Frustrating spins 1/2 and 3/2 on a supertetrahedron

Sites 1, 2, 3, 4 have spin s = 3/2; sites 5…10 have spin s = 1/2. H = Σ J Sᵢ·Sⱼ over 24 bonds:
J = 1 on 1–5, 1–6, 1–7, 2–5, 2–8, 2–9, 3–6, 3–8, 3–10, 4–7, 4–9, 4–10
J = x on 5–6, 5–7, 5–8, 5–9, 6–7, 6–8, 6–10, 7–9, 7–10, 8–9, 8–10, 9–10
As x rises from 0, bound the first point x* at which the ground state's total spin changes.

Bounds are rounded outwards (lower ones down, upper ones up), and the intercepts and slopes of the states' lines are rounded up. Percentages come from the printed bounds.

Write H = A + xB. For x ≤ 0, Lieb–Mattis applies to the sublattices {1,2,3,4} and {5…10}, of spins 4×3/2 = 6 and 6×1/2 = 3, so S = 3. Let E be the lowest energy with S = 3, and F that of the other 9 sectors. Certified diagonalization (0.2 s) gives, at x = 0:
S | multiplets | energy ≥ | slope ⟨B⟩ ≤
0 | 166 | −8.406 | 0.885
1 | 438 | −9.388 | 2.149
2 | 564 | −10.482 | 2.341
3 | 532 | −11.656 | 2.516
4 | 396 | −9.422 | 2.589
5 | 236 | −6.650 | 2.700
6 | 111 | −3.399 | 2.770
The 3 sectors left out have energy ≥ 0.338.

Split B into solvable pieces, with S(…) summing spins:
  0.5 S(5,6,8)² ≥ 0.5×(1/2)×(3/2) = 0.375; likewise S(5,7,9)², S(6,7,10)² and S(8,9,10)²
Subtract the squares' s(s+1) terms, 6×0.75 = 4.5. So B ≥ 4×0.375 − 4.5 = −3. By Weyl, F ≥ −10.482 − 3x while E's state at x = 0 gives E ≤ −11.655 + 2.516x, so x* ≥ 1.173/5.516 ≥ 0.212.

E and F are concave, so they lie above their chords and below their states' lines ⟨A⟩ + x⟨B⟩. The spin holds while one of E's lines is under F's chords, and has changed once one of F's lines is under E's chords. A coarse scan first finds the spin changed at x = 2, so start there.
x = 2: E ≥ −8.704 with line −7.854 − 0.424x, and F ≥ −8.726 (S = 2) with line −6.941 − 0.891x.
  −11.655 + 2.516x minus F's chord is −1.173 at 0 and 2.103 at 2, so x* ≥ 2×1.173/3.276 ≥ 0.71.
  −6.941 − 0.891x minus E's chord is 4.715 at 0 and −0.019 at 2, so x* ≤ 2×4.715/4.734 ≤ 2.00.
x = 1: E ≥ −9.446 with line −11.186 + 1.741x, and F ≥ −8.622 (S = 2) with line −9.661 + 1.04x.
  [0, 1] is safe: at worst, where two of E's lines meet at 0.469/0.775, −10.132 < −9.357.
  −11.186 + 1.741x minus F's chord is −0.823 at 1 and 1.022 at 2, so x* ≥ 1 + 1×0.823/1.845 ≥ 1.44.
  −6.941 − 0.891x minus E's chord is 1.614 at 1 and −0.019 at 2, so x* ≤ 1 + 1×1.614/1.633 ≤ 1.99.
x = 1.7: E ≥ −8.683 with line −9.186 + 0.297x, and F ≥ −8.511 (S = 2) with line −7.618 − 0.524x.
  [1, 1.7] is safe: at worst, at 1.7, −8.681 < −8.511.
  −7.854 − 0.424x minus F's chord is −0.0638 at 1.7 and 0.024 at 2, so x* ≥ 1.7 + 0.3×0.0638/0.0878 ≥ 1.917.
  −6.941 − 0.891x minus E's chord is 0.2273 at 1.7 and −0.019 at 2, so x* ≤ 1.7 + 0.3×0.2273/0.2463 ≤ 1.977.
x = 1.95: E ≥ −8.686 with line −8.074 − 0.313x, and F ≥ −8.682 (S = 2) with line −7.052 − 0.835x.
  [1.7, 1.95] is safe: at worst, at 1.95, −8.684 < −8.682.
  −8.074 − 0.313x minus F's chord is −0.00235 at 1.95 and 0.026 at 2, so x* ≥ 1.95 + 0.05×0.00235/0.02835 ≥ 1.9541.
  −7.052 − 0.835x minus E's chord is 0.00575 at 1.95 and −0.018 at 2, so x* ≤ 1.95 + 0.05×0.00575/0.02375 ≤ 1.9622.
x = 1.965: E ≥ −8.6905 with line −8.0082 − 0.3471x, and F ≥ −8.6945 (S = 2) with line −7.0192 − 0.8525x.
  −8.0082 − 0.3471x minus F's chord is −0.003045 at 1.95 and 0.0042485 at 1.965, so x* ≥ 1.95 + 0.015×0.003045/0.0072935 ≥ 1.9562.
  −7.0192 − 0.8525x minus E's chord is 0.004425 at 1.95 and −0.0038625 at 1.965, so x* ≤ 1.95 + 0.015×0.004425/0.0082875 ≤ 1.9581.

So 1.9562 ≤ x* ≤ 1.9581. The width is 0.097% of the lower end, and Weyl's bound reached 11% of that end. To first order in x, S = 0 would cross at (−8.406 + 11.656)/(2.516 − 0.885) ≈ 1.99. Classical spins start to cant near 1.00. Further diagonalization finds a ground state with S = 2 at x = 1.97 and 2; S = 5 at x = 3; S = 0 at x = 5 and 10.